A Delsarte–Yudin test of the axes through the tensor product of simplices with 5 and 6 vertices as a ground state of 1/r on ℝP¹⁹

N = 30 undirected axes in ℝ²⁰ act as classical particles. Two at an angle θ have the distance r = sin θ. The energy E sums 1/r over all 435 pairs, and E₀ is its minimum. The candidate is the axes through the tensor products of unit vectors to the vertices of regular simplices of 5 and 6 points.

Bounds are rounded outwards (lower ones down, upper ones up). Unlike other decimals, differences from a bound (also as percentages) use its printed value.

Inner products multiply. Changing a factor contributes −1/4 and −1/5 respectively, in 4 and 5 ways. For axes these inner products are squared.

With t = cos²θ, a pair has f(t) = 1/(1 − t)^(1/2). The zonal polynomials of ℝP¹⁹ are P₁ = (20t − 1)/19, P₂ = (176t² − 44t + 1)/133, P₃ = (5824t³ − 3120t² + 360t − 5)/3059, P₄ = (6656t⁴ − 5824t³ + 1456t² − 104t + 1)/2185, P₅ = (34816t⁵ − 43520t⁴ + 17920t³ − 2800t² + 140t − 1)/6555, … Decimals are calculated from unrounded values, and then rounded.
t | partners n | f | P₁ | P₂ | P₃ | P₄ | P₅
1/400 | 20 | 1.0012523 | −1/20 | 67/10000 | −0.0013467 | 0.00034280 | −0.00010179
1/25 | 5 | 1.0206207 | −1/95 | −299/83125 | 0.0015628 | −0.00054284 | 0.00017682
1/16 | 4 | 1.0327956 | 1/76 | −17/2128 | 431/195776 | −29/55936 | 1/11776
So E/N = ½ Σ n f = 14.629666. The candidate's structure factors S_k = 1 + Σ n P_k are S₁ = 0, S₂ = 7209/6650, S₃ = 0.98969, S₄ = 1.0021, S₅ = 0.99919, so it's a 1-design. Any configuration's S_k are sums of squares, and for h = Σ c_k P_k,
2E/N = 30c₀ − h(1) + Σ n (f − h) + Σ_(k≥1) c_k S_k.
A bound needs h ≤ f and c₁, c₂, … ≥ 0.

Interpolating f at its own 1/400, 1/400, 1/25, 1/25, 1/16, 1/16 gives Newton coefficients 1.0012523, 0.50188088, 0.38957842, 0.33709312, 0.31325976, 0.29986563, and h = 1.0281407 + 0.59419385 P₁ + 0.48733334 P₂ + 0.3790644 P₃ + 0.21136383 P₄ + 0.056457352 P₅. It proves E₀/N ≥ 14.0438, and misses the candidate by (c₂S₂ + c₃S₃ + c₄S₄ + c₅S₅)/2 ≈ 0.586.

With S₁ = 0 the 29 partners have the mean t = 1/58, so Jensen's inequality suggests a tangent there. At t = 1/58, f = 1.0087338 and f′ = 0.51321544, so the tangent is h = 1.025546 + 0.48755467 P₁. The slack f − h = (t − 1/58)² f⁽²⁾(ξ)/2 is nonnegative, like every derivative of f. Hence E₀/N ≥ (30c₀ − h(1))/2 ≈ (30 × 1.025546 − 1.5131007)/2, and
14.62663 ≤ E₀/N ≤ 14.62967.

These bounds differ by 0.00304, which is 1.1% of the 0.279 saved over random positions. Of the slack, 27.8% comes from t = 1/400, 17.1% from t = 1/25 and 55.1% from t = 1/16. The candidate is not a ground state: numerical descent reaches a verified E/N ≤ 14.62689, which is below the candidate's E/N by 0.00278, or 91% of the gap. So 14.62663 ≤ E₀/N ≤ 14.62689.